Sharing out the kinetic energy in BeLiH₃⁹⁺ as a piece of the face-centred cubic lattice

Nuclei 1–5, of charges 4, 1, 1, 1, 3, are fixed at (0,1,1), (1,1,0), (2,0,0), (3,0,1) and (4,1,1), in units of 0.5/√2. An electron in ℝ³, at distances r₁, …, r₅ from them, has H = −½Δ − 4/r₁ − 1/r₂ − 1/r₃ − 1/r₄ − 3/r₅ in atomic units. How well do fragments of fewer than 5 nuclei bound its ground energy E from below?

Bounds are rounded outwards (lower ones down, upper ones up). Gaps, and the percentages of them closed, come from the printed bounds.

The point group is C₁, and no two sites are equivalent. The distances are
site | to 1 | to 2 | to 3 | to 4 | to 5
1 | 0 | 0.5 | 0.866 | 1.12 | 1.41
2 | 0.5 | 0 | 0.5 | 0.866 | 1.12
3 | 0.866 | 0.5 | 0 | 0.5 | 0.866
4 | 1.12 | 0.866 | 0.5 | 0 | 0.5
5 | 1.41 | 1.12 | 0.866 | 0.5 | 0

If H is an average of Hamiltonians with charges on fewer sites, E is at least the average of their ground energies, since H's ground state is a trial state for each of these fragments. Single atoms do best with charge 10 each and the weights 2/5, 1/10, 1/10, 1/10 and 3/10, which gives E ≥ −50. For more sites, a search with linear programs picks weights, and charges in steps of 0.5. Beyond pairs it skips some sets of sites, favouring the most spread out. Pairs are certified in spheroidal coordinates, larger fragments by Birman–Schwinger.

With nearest-neighbour pairs:
−½Δ − 8/r₁ − 2/r₂ (sites 0.5 apart) ≥ −36.04, weight 1/2
−½Δ − 8/r₃ − 2/r₄ (sites 0.5 apart) ≥ −36.04, weight 1/8
−½Δ − 2/r₄ − 8/r₅ (sites 0.5 apart) ≥ −36.04, weight 3/8
The charges add up: (1/2)(8) = 4 on {1}; (1/2)(2) = 1 on {2}; (1/8)(8) = 1 on {3}; (1/8)(2) + (3/8)(2) = 1 on {4}; (3/8)(8) = 3 on {5}. So E ≥ −(1/2)(36.04) − (1/8)(36.04) − (3/8)(36.04) ≥ −36.04.

With all pairs:
−½Δ − 5/r₁ − 5/r₃ (sites 0.866 apart) ≥ −19.22, weight 1/5
−½Δ − 5/r₁ − 5/r₄ (sites 1.12 apart) ≥ −17.38, weight 1/5
−½Δ − 5/r₁ − 5/r₅ (sites 1.41 apart) ≥ −16.17, weight 2/5
−½Δ − 5/r₂ − 5/r₅ (sites 1.12 apart) ≥ −17.38, weight 1/5
The charges add up: (1/5)(5) + (1/5)(5) + (2/5)(5) = 4 on {1}; (1/5)(5) = 1 on {2}; (1/5)(5) = 1 on {3}; (1/5)(5) = 1 on {4}; (2/5)(5) + (1/5)(5) = 3 on {5}. So E ≥ −(1/5)(19.22) − (1/5)(17.38) − (2/5)(16.17) − (1/5)(17.38) ≥ −17.27.

With triples:
−½Δ − 4/r₁ − 1.5/r₂ − 4/r₄ (sites 0.5, 1.12, 0.866 apart) ≥ −15.04, weight 12/53
−½Δ − 4/r₁ − 2/r₂ − 4.5/r₅ (sites 0.5, 1.41, 1.12 apart) ≥ −15.64, weight 35/106
−½Δ − 4/r₁ − 2/r₃ − 3.5/r₅ (sites 0.866, 1.41, 0.866 apart) ≥ −13.12, weight 3/106
−½Δ − 4/r₁ − 2.5/r₃ − 3.5/r₅ ≥ −13.86, weight 20/53
−½Δ − 4/r₁ − 2.5/r₄ − 2.5/r₅ (sites 1.12, 1.41, 0.5 apart) ≥ −12.39, weight 2/53
The charges add up: (12/53)(4) + (35/106)(4) + (3/106)(4) + (20/53)(4) + (2/53)(4) = 4 on {1}; (12/53)(1.5) + (35/106)(2) = 1 on {2}; (3/106)(2) + (20/53)(2.5) = 1 on {3}; (12/53)(4) + (2/53)(2.5) = 1 on {4}; (35/106)(4.5) + (3/106)(3.5) + (20/53)(3.5) + (2/53)(2.5) = 3 on {5}. So E ≥ −(12/53)(15.04) − (35/106)(15.64) − (3/106)(13.12) − (20/53)(13.86) − (2/53)(12.39) ≥ −14.64.

With quadruples:
−½Δ − 4/r₁ − 0.5/r₂ − 2/r₃ − 3.5/r₅ (sites 0.5, 0.866, 1.41, 0.5, 1.12, 0.866 apart) ≥ −14.19, weight 1/5
−½Δ − 4/r₁ − 1/r₂ − 1.5/r₃ − 3.5/r₅ ≥ −14.58, weight 2/5
−½Δ − 4/r₁ − 1/r₂ − 2.5/r₄ − 2/r₅ (sites 0.5, 1.12, 1.41, 0.866, 1.12, 0.5 apart) ≥ −13.94, weight 1/5
−½Δ − 4/r₁ − 1.5/r₂ − 2.5/r₄ − 2.5/r₅ ≥ −15.44, weight 1/5
The charges add up: (1/5)(4) + (2/5)(4) + (1/5)(4) + (1/5)(4) = 4 on {1}; (1/5)(0.5) + (2/5)(1) + (1/5)(1) + (1/5)(1.5) = 1 on {2}; (1/5)(2) + (2/5)(1.5) = 1 on {3}; (1/5)(2.5) + (1/5)(2.5) = 1 on {4}; (1/5)(3.5) + (2/5)(3.5) + (1/5)(2) + (1/5)(2.5) = 3 on {5}. So E ≥ −(1/5)(14.19) − (2/5)(14.58) − (1/5)(13.94) − (1/5)(15.44) ≥ −14.55.

All 5 nuclei together, with 8 Sturmian shells each, give −14.58 ≤ E ≤ −14.21 in 1.4 s. Gaps are measured from −14.21.
fragments | site sets tried | lower | gap/(−E) | previous gap closed | added time
atoms | 5 | −50 | 252% | – | –
nearest-neighbour pairs | 4 | −36.04 | 154% | 39% | 0.4 s
all pairs | 10 | −17.27 | 22% | 86% | 0.4 s
triples | 6 | −14.64 | 3.0% | 86% | 12 s
quadruples | 4 | −14.55 | 2.4% | 21% | 27 s
About 25% of the last gap is slack in the fragments' own floors, judging by uncertified energies.

By weight, the chosen pairs are 1.19 apart, against 0.825 over all 10 pairs. Searching again without one pair takes −17.27 to −27.46 for {1,5}, −18.15 for {1,3}, −17.39 for {1,4} and −17.39 for {2,5}. The pair bound lets each fragment choose its own state, with these uncertified moments:
state | ⟨−½Δ⟩ | ⟨1/r⟩ at 1 | ⟨1/r⟩ at 2 | ⟨1/r⟩ at 3 | ⟨1/r⟩ at 4 | ⟨1/r⟩ at 5
{1,3}, charges 5, 5 | 10.9 | 3.01 | – | 3.01 | – | –
{1,4}, charges 5, 5 | 11.3 | 2.87 | – | – | 2.87 | –
{1,5}, charges 5, 5 | 11.9 | 2.81 | – | – | – | 2.81
{2,5}, charges 5, 5 | 11.3 | – | 2.87 | – | – | 2.87
all 5 | 7.6 | 3.75 | 2.18 | 1.36 | 1.04 | 0.813
On average they pay 11.5 of kinetic energy for 28.8 of attraction, where the real state pays 7.6 for 21.8.

The nuclei repel by at least 41.98, so the −36.04 from nearest-neighbour pairs, unlike the atoms' bound, puts this geometry above −8, the energy of Be³⁺ and 4 distant bare nuclei.